The fourth gap of the optical superlattice 1.5 cos 2x − 1.5 cos 6x − 1.5 cos 8x

An atom on the infinite line has H = −d²/dx² + V with V = 1.5 cos 2x − 1.5 cos 6x − 1.5 cos 8x, of period π, in recoil units. Bound the gap between bands 4 and 5.

Bounds are rounded outwards (lower ones down, upper ones up). Percentages, and bounds on the gap for this V, come from the printed numbers.

V is even, so by Floquet theory gap n lies between the levels aₙ and bₙ that grow out of cos nx and sin nx. Here they are a₄ and b₄, of period π. Subdividing the period proves V ≥ v = −2.21, against −4.5 from the amplitudes alone.

a₄ is the third level among 1, cos 2x, cos 4x, …, where
V × 1 = 1.5 cos 2x − 1.5 cos 6x − 1.5 cos 8x
V cos 2x = 0.75 − 0.75 cos 6x − 0.75 cos 8x − 0.75 cos 10x
V cos 4x = −0.75 cos 4x + 0.75 cos 6x − 0.75 cos 10x − 0.75 cos 12x
Twice the mean of f(H − E)g, for f and g up to cos 4x, is the matrix

  [−2E, 1.5, 0]
  [1.5, 4 − E, 0]
  [0, 0, 15.25 − E]

At E = 15.251 its pivots in Gaussian elimination (exact in sign) are −30.5, −11.2 and −0.00100. As three are negative, min–max gives a₄ < 15.251. On the omitted waves H − E ≥ q² + v − E, where q ≥ 6 is the wave number. So the Schur complement is at least the matrix minus Σ uuᵀ/(q² + v − E), with u each wave's column of couplings. For the lower bound take E = 15.208:

omitted | u | denominator
cos 6x | (−1.5, −0.75, 0.75) | 36 − 2.21 − 15.208 = 18.582
cos 8x | (−1.5, −0.75, 0) | 64 − 2.21 − 15.208 = 46.582
cos 10x | (0, −0.75, −0.75) | 100 − 2.21 − 15.208 = 82.582
cos 12x | (0, 0, −0.75) | 144 − 2.21 − 15.208 = 126.582

The entries that change are
(1, 1): −30.416 − 2.25/18.582 − 2.25/46.582 ≈ −30.585387
(1, 2): 1.5 − 1.125/18.582 − 1.125/46.582 ≈ 1.415307
(1, 3): 0 + 1.125/18.582 ≈ 0.060542
(2, 2): −11.208 − 0.5625/18.582 − 0.5625/46.582 − 0.5625/82.582 ≈ −11.257158
(2, 3): 0 + 0.5625/18.582 − 0.5625/82.582 ≈ 0.023460
(3, 3): 0.042 − 0.5625/18.582 − 0.5625/82.582 − 0.5625/126.582 ≈ 0.000474

The pivots become −30.6, −11.2 and 0.000655. As only two are negative, a₄ ≥ 15.208.

b₄ is the second level among sin 2x, sin 4x, sin 6x, …, where
V sin 2x = 1.5 sin 4x + 0.75 sin 6x − 0.75 sin 8x − 0.75 sin 10x
V sin 4x = 1.5 sin 2x + 0.75 sin 4x + 0.75 sin 6x − 0.75 sin 10x − 0.75 sin 12x
V sin 6x = 0.75 sin 2x + 0.75 sin 4x + 0.75 sin 8x − 0.75 sin 12x − 0.75 sin 14x
Up to sin 6x the matrix is

  [4 − E, 1.5, 0.75]
  [1.5, 16.75 − E, 0.75]
  [0.75, 0.75, 36 − E]

At E = 16.888 its pivots are −12.9, 0.0366 and −0.00882. As two are negative, b₄ < 16.888. For the lower bound take E = 16.875:

omitted | u | denominator
sin 8x | (−0.75, 0, 0.75) | 64 − 2.21 − 16.875 = 44.915
sin 10x | (−0.75, −0.75, 0) | 100 − 2.21 − 16.875 = 80.915
sin 12x | (0, −0.75, −0.75) | 144 − 2.21 − 16.875 = 124.915
sin 14x | (0, 0, −0.75) | 196 − 2.21 − 16.875 = 176.915

The entries that change are
(1, 1): −12.875 − 0.5625/44.915 − 0.5625/80.915 ≈ −12.8944754
(1, 2): 1.5 − 0.5625/80.915 ≈ 1.4930483
(1, 3): 0.75 + 0.5625/44.915 ≈ 0.7625237
(2, 2): −0.125 − 0.5625/80.915 − 0.5625/124.915 ≈ −0.1364548
(2, 3): 0.75 − 0.5625/124.915 ≈ 0.7454969
(3, 3): 19.125 − 0.5625/44.915 − 0.5625/124.915 − 0.5625/176.915 ≈ 19.1047938

The pivots become −12.9, 0.0364 and 0.0639. As only one is negative, b₄ ≥ 16.875.

So 1.624 ≤ b₄ − a₄ ≤ 1.68. With other numbers of waves in each sector:

waves | a₄ | b₄ | uncertainty/gap | time
3 | [15.208, 15.251] | [16.875, 16.888] | 3.4% | 3 ms
4 | [15.212, 15.224] | [16.875, 16.888] | 1.5% | 2 ms
5 | [15.212, 15.224] | [16.8754, 16.8795] | 0.97% | 2 ms
6 | [15.2123, 15.2165] | [16.8755472, 16.8755550] | 0.25% | 2 ms
7 | [15.2124447, 15.2124506] | [16.87554736, 16.87554821] | 0.00041% | 2 ms

The gap therefore lies in [1.66309676, 1.66310351].

Perturbatively, a₄ − b₄ is about twice the amplitude for scattering from wave number −4 to 4. Keeping only forward steps:
−4 → −2 → 0 → 2 → 4: 0.75×0.75×0.75×0.75/(12×16×12) ≈ 0.000137
−4 → −2 → 4: 0.75×(−0.75)/12 ≈ −0.0469
−4 → 2 → 4: (−0.75)×0.75/12 ≈ −0.0469
−4 → 4: −0.75
Twice their sum is about −1.69, which is 1.02 times the true value.

Changing one amplitude:

amplitude of cos 8x | a₄ − b₄
1.5 | [1.29, 1.30]
0 | [−0.185, −0.184]
−0.75 | [−0.924, −0.923]
−1.5 | [−1.67, −1.66]
−3 | [−3.15, −3.14]
−4.5 | [−4.63, −4.62]

The change of sign proves that gap 4 closes for some amplitude between 0 and 1.5.